Frustrating spins 1/2 on a centred wheel with 9 spokes

All 10 sites have spin s = 1/2. H = Σ J Sᵢ·Sⱼ over 18 bonds:
J = 2 on 1–2, 2–3, 4–5, 5–6, 7–8, 8–9
J = 1 on 2–10, 5–10, 8–10
J = x on 1–9, 1–10, 3–4, 3–10, 4–10, 6–7, 6–10, 7–10, 9–10
As x rises from 0, bound the first point x* at which the ground state's total spin changes.

Bounds are rounded outwards (lower ones down, upper ones up), and the intercepts and slopes of the states' lines are rounded up. Percentages come from the printed bounds.

Write H = A + xB. For x ≤ 0, Lieb–Mattis applies to the sublattices {1,3,4,6,7,9,10} and {2,5,8}, of spins 7×1/2 = 7/2 and 3×1/2 = 3/2, so S = 2. Let E be the lowest energy with S = 2, and F that of the other 5 sectors. Certified diagonalization (<0.1 s) gives, at x = 0:
S | multiplets | energy ≥ | slope ⟨B⟩ ≤
0 | 42 | −5.899 | −1.085
1 | 90 | −6.283 | 0.358
2 | 75 | −6.466 | 1.706
3 | 35 | −3.217 | 2.088
4 | 9 | 0.131 | 2.178
5 | 1 | 3.749 | 2.251

Split B into solvable pieces, with S(…) summing spins:
  0.5 S(1,9,10)² ≥ 0.5×(1/2)×(3/2) = 0.375; likewise S(3,4,10)² and S(6,7,10)²
Subtract the squares' s(s+1) terms, 4.5×0.75 = 3.375. So B ≥ 3×0.375 − 3.375 = −2.25. By Weyl, F ≥ −6.283 − 2.25x while E's state at x = 0 gives E ≤ −6.465 + 1.706x, so x* ≥ 0.182/3.956 ≥ 0.0460.

E and F are concave, so they lie above their chords and below their states' lines ⟨A⟩ + x⟨B⟩. The spin holds while one of E's lines is under F's chords, and has changed once one of F's lines is under E's chords. A coarse scan first finds the spin changed at x = 0.5, so start there.
x = 0.5: E ≥ −5.666 with line −6.402 + 1.474x, and F ≥ −6.542 (S = 0) with line −5.821 − 1.438x.
  −6.465 + 1.706x minus F's chord is −0.182 at 0 and 0.93 at 0.5, so x* ≥ 0.5×0.182/1.112 ≥ 0.081.
  S = 1's line from x = 0, −6.282 + 0.358x, minus E's chord is 0.184 at 0 and −0.437 at 0.5, so x* ≤ 0.5×0.184/0.621 ≤ 0.149.
x = 0.1: E ≥ −6.297 with line −6.463 + 1.669x, and F ≥ −6.25 (S = 1) with line −6.279 + 0.292x.
  [0, 0.1] is safe: at worst, at 0.1, −6.296 < −6.250.
  −6.463 + 1.669x minus F's chord is −0.0461 at 0.1 and 0.9135 at 0.5, so x* ≥ 0.1 + 0.4×0.0461/0.9596 ≥ 0.119.
  −6.279 + 0.292x minus E's chord is 0.0472 at 0.1 and −0.467 at 0.5, so x* ≤ 0.1 + 0.4×0.0472/0.5142 ≤ 0.137.
x = 0.15: E ≥ −6.214 with line −6.4611 + 1.6481x, and F ≥ −6.2363 (S = 1) with line −6.2749 + 0.2584x.
  −6.4611 + 1.6481x minus F's chord is −0.04629 at 0.1 and 0.022415 at 0.15, so x* ≥ 0.1 + 0.05×0.04629/0.068705 ≥ 0.1336.
  −6.2749 + 0.2584x minus E's chord is 0.04794 at 0.1 and −0.02214 at 0.15, so x* ≤ 0.1 + 0.05×0.04794/0.07008 ≤ 0.1343.
x = 0.134: E ≥ −6.2404 with line −6.462 + 1.6546x, and F ≥ −6.2405 (S = 1) with line −6.2765 + 0.2692x.
  −6.462 + 1.6546x minus F's chord is −0.04654 at 0.1 and 0.0002164 at 0.134, so x* ≥ 0.1 + 0.034×0.04654/0.0467564 ≥ 0.1338.
  −6.2765 + 0.2692x minus E's chord is 0.04742 at 0.1 and −0.0000272 at 0.134, so x* ≤ 0.1 + 0.034×0.04742/0.0474472 ≤ 0.1340.

So 0.1338 ≤ x* ≤ 0.1340. The width is 0.15% of the lower end, and Weyl's bound reached 34% of that end. To first order in x, S = 1 would cross at (−6.283 + 6.466)/(1.706 − 0.358) ≈ 0.136. Classical spins start to cant near 0.156. Further diagonalization finds a ground state with S = 1 at x = 0.135; S = 0 at x = 0.5, 1, 1.5, 2, 3, 5 and 10.